Ternary alloy on the simple cubic lattice: how to share the energy among clusters

The infinite simple cubic lattice consists of the integer points (x, y, z), with metric R² = x² + y² + z². Each site holds an atom X, Y or Z. An X or Y has the energy −μ, and a pair of them has V, labelled by its symmetry class and species. Z has no energy.

class | R² | example | pairs per site
1 | 1 | (0,0,0) to (1,0,0) | 3
2 | 2 | (0,0,0) to (1,1,0) | 6

Bound the ground-state energy per site, E₀, for (V₁_XX, V₁_YY, V₁_XY, V₂_XX, V₂_YY, V₂_XY, μ_X, μ_Y) = (4, 1, 1, −1, 1, 1, 5, 12), (5, 5, −2, 4, 2, 2, 3, 8) and (4, 2, −1, 2, 2, 1, 7, 16).

With θ and P the fractions of sites and of ordered pairs that hold those species, the energy per site is E = 3V₁_XX P₁_XX + 3V₁_YY P₁_YY + 6V₁_XY P₁_XY + 6V₂_XX P₂_XX + 6V₂_YY P₂_YY + 12V₂_XY P₂_XY − μ_X θ_X − μ_Y θ_Y. If a cluster's energy ε averages to E over its symmetry images, then E₀ ≥ min ε. Equal shares divide each coefficient by the number of such terms in the cluster. Optimized shares, from a linear program, move weight between terms that are congruent under the lattice's symmetries. Consistent marginals also allow differences of congruent products that are not in H, which average to zero too. Every bound is checked exactly on all states. The clusters need not be nested, and a site's letter also stands for its value.

sites | cluster | terms in θ_X, θ_Y, P₁_XX, P₁_YY, P₁_XY, P₂_XX, P₂_YY, P₂_XY | states up to symmetry
4 | a (0,0,0), b (1,0,0), c (0,1,0), d (1,1,0) | 4, 4, 4, 4, 8, 2, 2, 4 | 21
7 | a (0,0,−1), b (0,−1,0), c (−1,0,0), d (0,0,0), e (1,0,0), f (0,1,0), g (0,0,1) | 7, 7, 6, 6, 12, 12, 12, 24 | 168
8 | a (0,0,0), b (1,0,0), c (0,1,0), d (1,1,0), e (0,0,1), f (1,0,1), g (0,1,1), k (1,1,1) | 8, 8, 12, 12, 24, 12, 12, 24 | 267

The 4-site cluster can be checked by hand. The table below lists its states up to symmetry, with their sums of the terms in θ_X, θ_Y, P₁_XX, P₁_YY, P₁_XY, P₂_XX, P₂_YY, P₂_XY, and their energies.
For (4, 1, 1, −1, 1, 1, 5, 12), equal shares for (θ_X, θ_Y, P₁_XX, P₁_YY, P₁_XY, P₂_XX, P₂_YY, P₂_XY) are (−5/4, −3, 3, 3/4, 3/4, −3, 3, 3), which gives ε₁ ≥ −7.
For (5, 5, −2, 4, 2, 2, 3, 8), equal shares are (−3/4, −2, 15/4, 15/4, −3/2, 12, 6, 6), which gives ε₂ ≥ −17/4.
For (4, 2, −1, 2, 2, 1, 7, 16), equal shares are (−7/4, −4, 3, 3/2, −3/4, 6, 6, 3), which gives ε₃ ≥ −13/2.

abcd | sums of its terms | 4ε₁ | 4ε₂ | 4ε₃
ZZZZ | 0, 0, 0, 0, 0, 0, 0, 0 | 0 | 0 | 0
ZZZX | 1, 0, 0, 0, 0, 0, 0, 0 | −5 | −3 | −7
ZZZY | 0, 1, 0, 0, 0, 0, 0, 0 | −12 | −8 | −16
ZZXX | 2, 0, 1, 0, 0, 0, 0, 0 | 2 | 9 | −2
ZZXY | 1, 1, 0, 0, 1, 0, 0, 0 | −14 | −17 | −26
ZZYY | 0, 2, 0, 1, 0, 0, 0, 0 | −21 | −1 | −26
ZXXZ | 2, 0, 0, 0, 0, 1, 0, 0 | −22 | 42 | 10
ZXXX | 3, 0, 2, 0, 0, 1, 0, 0 | −3 | 69 | 27
ZXXY | 2, 1, 0, 0, 2, 1, 0, 0 | −28 | 22 | −12
ZXYZ | 1, 1, 0, 0, 0, 0, 0, 1 | −5 | 13 | −11
ZXYX | 2, 1, 1, 0, 1, 0, 0, 1 | 5 | 19 | −9
ZXYY | 1, 2, 0, 1, 1, 0, 0, 1 | −11 | 14 | −24
ZYYZ | 0, 2, 0, 0, 0, 0, 1, 0 | −12 | 8 | −8
ZYYX | 1, 2, 0, 0, 2, 0, 1, 0 | −11 | −7 | −21
ZYYY | 0, 3, 0, 2, 0, 0, 1, 0 | −18 | 30 | −12
XXXX | 4, 0, 4, 0, 0, 2, 0, 0 | 4 | 144 | 68
XXXY | 3, 1, 2, 0, 2, 1, 0, 1 | 3 | 73 | 17
XXYY | 2, 2, 1, 1, 2, 0, 0, 2 | 11 | 44 | −10
XYYX | 2, 2, 0, 0, 4, 1, 1, 0 | −22 | 26 | −10
XYYY | 1, 3, 0, 2, 2, 0, 1, 1 | −5 | 39 | −13
YYYY | 0, 4, 0, 4, 0, 0, 2, 0 | −12 | 76 | 8

For (4, 1, 1, −1, 1, 1, 5, 12), take species Y at (0,0,0); species Z at (0,1,1); otherwise species X, with periods (1,0,1), (1,0,−1), (0,2,0) (4-site cell). Its moments (θ_X, θ_Y, P₁_XX, P₁_YY, P₁_XY, P₂_XX, P₂_YY, P₂_XY) are (1/2, 1/4, 0, 0, 1/4, 1/2, 1/12, 0), so E₀ ≤ −13/2. The table gives a lowest state of each cluster under equal shares, and its lower bounds. Gaps, in brackets, are relative to the ordering energy (a uniformly random configuration’s energy minus this one’s), −2 + 13/2 = 9/2. Consistent marginals gain nothing over optimized shares on these clusters. An entry “same” repeats the bound to its left.

sites | lowest state | equal | optimized
4 | ZXXY | −7 (11%) | same
7 | XXXZXXX | −72/7 (84%) | −13/2
8 | ZXXZXYYX | −13/2 | same

So E₀ = −13/2. On 7 sites equal shares pick XXXZXXX, which, averaged over the cluster's symmetries, gives ⟨dˣ⟩ = 0 but ⟨aˣ⟩ = 1 (aˣ is 1 if a holds X, and otherwise 0), although these are congruent.

For (5, 5, −2, 4, 2, 2, 3, 8), take species X at (0,0,0); species Y at (0,1,0), (0,0,1); otherwise species Z, with periods (2,0,0), (0,2,0), (0,0,2) (8-site cell). Its moments are (1/8, 1/4, 0, 0, 1/12, 0, 1/12, 0), so E₀ ≤ −19/8. Gaps, in brackets, are relative to the ordering energy, 5 + 19/8 = 59/8. Consistent marginals gain nothing over optimized shares on these clusters.

sites | lowest state | equal | optimized
4 | ZZXY | −17/4 (25%) | same
7 | ZYYXYYZ | −5 (36%) | −23/8 (6.8%)
8 | ZZZZZYYX | −19/8 | same

So E₀ = −19/8.

For (4, 2, −1, 2, 2, 1, 7, 16), take species X at (0,0,0); species Z at (1,0,0); otherwise species Y, with periods (1,1,1), (1,−1,1), (−1,1,1) (4-site cell). Its moments are (1/4, 1/2, 0, 1/6, 1/6, 0, 1/6, 1/6), so E₀ ≤ −23/4. Gaps, in brackets, are relative to the ordering energy, −7/3 + 23/4 = 41/12. Consistent marginals gain nothing over optimized shares on these clusters.

sites | lowest state | equal | optimized
4 | ZZXY | −13/2 (22%) | same
7 | ZYYXYYZ | −57/7 (70%) | −6 (7.3%)
8 | ZXYYYYXZ | −23/4 | same

So E₀ = −23/4.

The linear programs for the two largest clusters took 0.08 s on 7 sites and 0.1 s on 8 sites.